Ground state of a quantum graph with two independent loops and six Dirichlet ends

The wires are AB, BC, CE, CF, DE, EH, FG, FI, GJ, KL, KM, AO, BO, GO, IO, JO of length 1; AD, CD, IK, JO of length 2. On each, the Hamiltonian is −d²/dx². At an end marked O, ψ = 0. At the vertices A to M, ψ is continuous and its outgoing slopes add up to zero. Bound the lowest level λ₁.

Bounds are rounded outwards (lower ones down, upper ones up), and the tabulated energies are rounded up. Gaps come from the printed bounds.

The total length is 24, and cutting EH, IK, KL or KM would isolate a part from O, so rearrangement onto an interval with one free end gives λ₁ ≥ π²/2304 ≥ 0.00428.

The torsion function w solves −w″ = 1. Its vertex values, named after the vertices, obey Σ(own − neighbour's)/ℓ = Σℓ/2, summed over a vertex's wires, of lengths ℓ:

5A − 2B − D = 4
−2A + 6B − 2C = 3
−2B + 7C − D − 2E − 2F = 5
−A − C + 4D − 2E = 5
−2C − 2D + 6E − 2H = 3
−2C + 6F − 2G − 2I = 3
−2F + 6G − 2J = 3
−2E + 2H = 1
−2F + 5I − K = 4
−2G + 5J = 4
−I + 5K − 2L − 2M = 4
−2K + 2L = 1
−2K + 2M = 1

So (A, B, C, D, E, F, G, H, I, J, K, L, M) = (296, 304, 514, 600, 625, 400, 214, 659, 370, 140, 778, 812, 812)/68.

wire | ℓ | w, with x from the first end | maximum | ∫w | ∫w²
AB | 1 | 74/17 + 21x/34 − x²/2 | 4.544 at x = 21/34 | 4.50 | 20.2
AD | 2 | 74/17 + 55x/17 − x²/2 | 150/17 at D | 13.84 | 99.2
BC | 1 | 76/17 + 61x/17 − x²/2 | 257/34 at C | 6.10 | 38.0
CD | 2 | 257/34 + 111x/68 − x²/2 | 8.891 at x = 111/68 | 17.05 | 145.6
CE | 1 | 257/34 + 145x/68 − x²/2 | 9.191 at E | 203/24 | 71.8
CF | 1 | 257/34 − 20x/17 − x²/2 | 257/34 at C | 6.80 | 46.5
DE | 1 | 150/17 + 59x/68 − x²/2 | 9.200 at x = 59/68 | 9.09 | 82.7
EH | 1 | 625/68 + x − x²/2 | 9.691 at H | 9.52 | 90.7
FG | 1 | 100/17 − 38x/17 − x²/2 | 100/17 at F | 4.60 | 21.8
FI | 1 | 100/17 + x/17 − x²/2 | 5.884 at x = 1/17 | 5.75 | 33.0
GJ | 1 | 107/34 − 10x/17 − x²/2 | 107/34 at G | 2.69 | 7.3
IK | 2 | 185/34 + 4x − x²/2 | 389/34 at K | 17.55 | 160.0
KL | 1 | 389/34 + x − x²/2 | 203/17 at L | 11.77 | 138.7
KM | 1 | 389/34 + x − x²/2 | 203/17 at M | 11.77 | 138.7
AO | 1 | 74/17 − 131x/34 − x²/2 | 74/17 at A | 2.26 | 6.7
BO | 1 | 76/17 − 135x/34 − x²/2 | 76/17 at B | 2.32 | 7.0
GO | 1 | 107/34 − 45x/17 − x²/2 | 107/34 at G | 1.66 | 3.6
IO | 1 | 185/34 − 84x/17 − x²/2 | 185/34 at I | 2.80 | 10.3
JO | 1 | 35/17 − 53x/34 − x²/2 | 35/17 at J | 1.11 | 1.6
JO | 2 | 35/17 − x/34 − x²/2 | 35/17 at J | 2.73 | 4.5

For a positive function, the least value of −w″/w is a lower bound (Barta), so λ₁ ≥ 1/max w ≥ 0.08374. As a trial state, w gives λ₁ ≤ ∫w/∫w² ≈ 142.4/1128, at most 0.1263.

Grounding one more vertex (ψ = 0 there) gives a lowest level of at most λ₂. The new torsion function peaks at 11.49 for A, 11.28 for B, 10.15 for C, 10.89 for D, 10.79 for E, 9 for F, 345/31 for G, 11.26 for H, 8.366 for I, 129/11 for J, 8.999 for K, 9.166 for L and 9.166 for M. With I grounded it has A = 3293/854, B = 1626/427, C = 2591/427, D = 935/122, E = 13435/1708, F = 1380/427, G = 1817/854, H = 14289/1708, J = 705/427, K = 6, L = 13/2, M = 13/2 and peaks at H, so Barta gives λ₂ ≥ 0.119.

The energy of w is 142.4/1128 ≈ 0.1262, and its variance is 24/1128 − 0.1262² ≈ 0.00535. Temple's inequality needs λ₂ above that energy, so 0.119 is of no use with w. Each further step solves −v″ = w and replaces w by v. The table gives its energy and variance, and Temple's bound both with λ₂ ≥ 0.119 and with λ₂ ≥ 0.162, which an exact count of levels proves.

step | upper | variance | lower, with 0.119 | with 0.162 | smaller gap/upper | time so far
1 | 0.1263 | 0.00535 | no bound | no bound | – | <1 ms
2 | 0.1182 | 0.000248 | no bound | 0.1125 | 4.8% | 3 ms
3 | 0.1161 | 9.9×10⁻⁵ | 0.0819 | 0.1139 | 1.9% | 5 ms
4 | 0.11505 | 5.0×10⁻⁵ | 0.1023 | 0.1139 | 1.0% | 9 ms

With the bound on λ₂ at 1.41 times the last energy, this converges slowly. On a wire of length ℓ, a solution of energy k² is fixed by its end values, which allows an exact count. The number of levels below k² is Σ⌊kℓ/π⌋ plus the number of negative Gaussian pivots of the vertex matrix with diagonal Σ cot kℓ and off-diagonals −1/sin kℓ.

Here every kℓ is below π, so only the pivots count.

k | pivots, A to M | count
0.3376 | 6.95, 7.23, 8.53, 4.49, 4.45, 6.79, 7.20, 0.591, 4.79, 5.49, 6.40, 1.42, 0.00027 | 0
0.3377 | 6.94, 7.23, 8.53, 4.49, 4.45, 6.79, 7.20, 0.590, 4.78, 5.49, 6.40, 1.42, −0.00047 | 1

The count alone gives 0.113973 ≤ λ₁ ≤ 0.114042.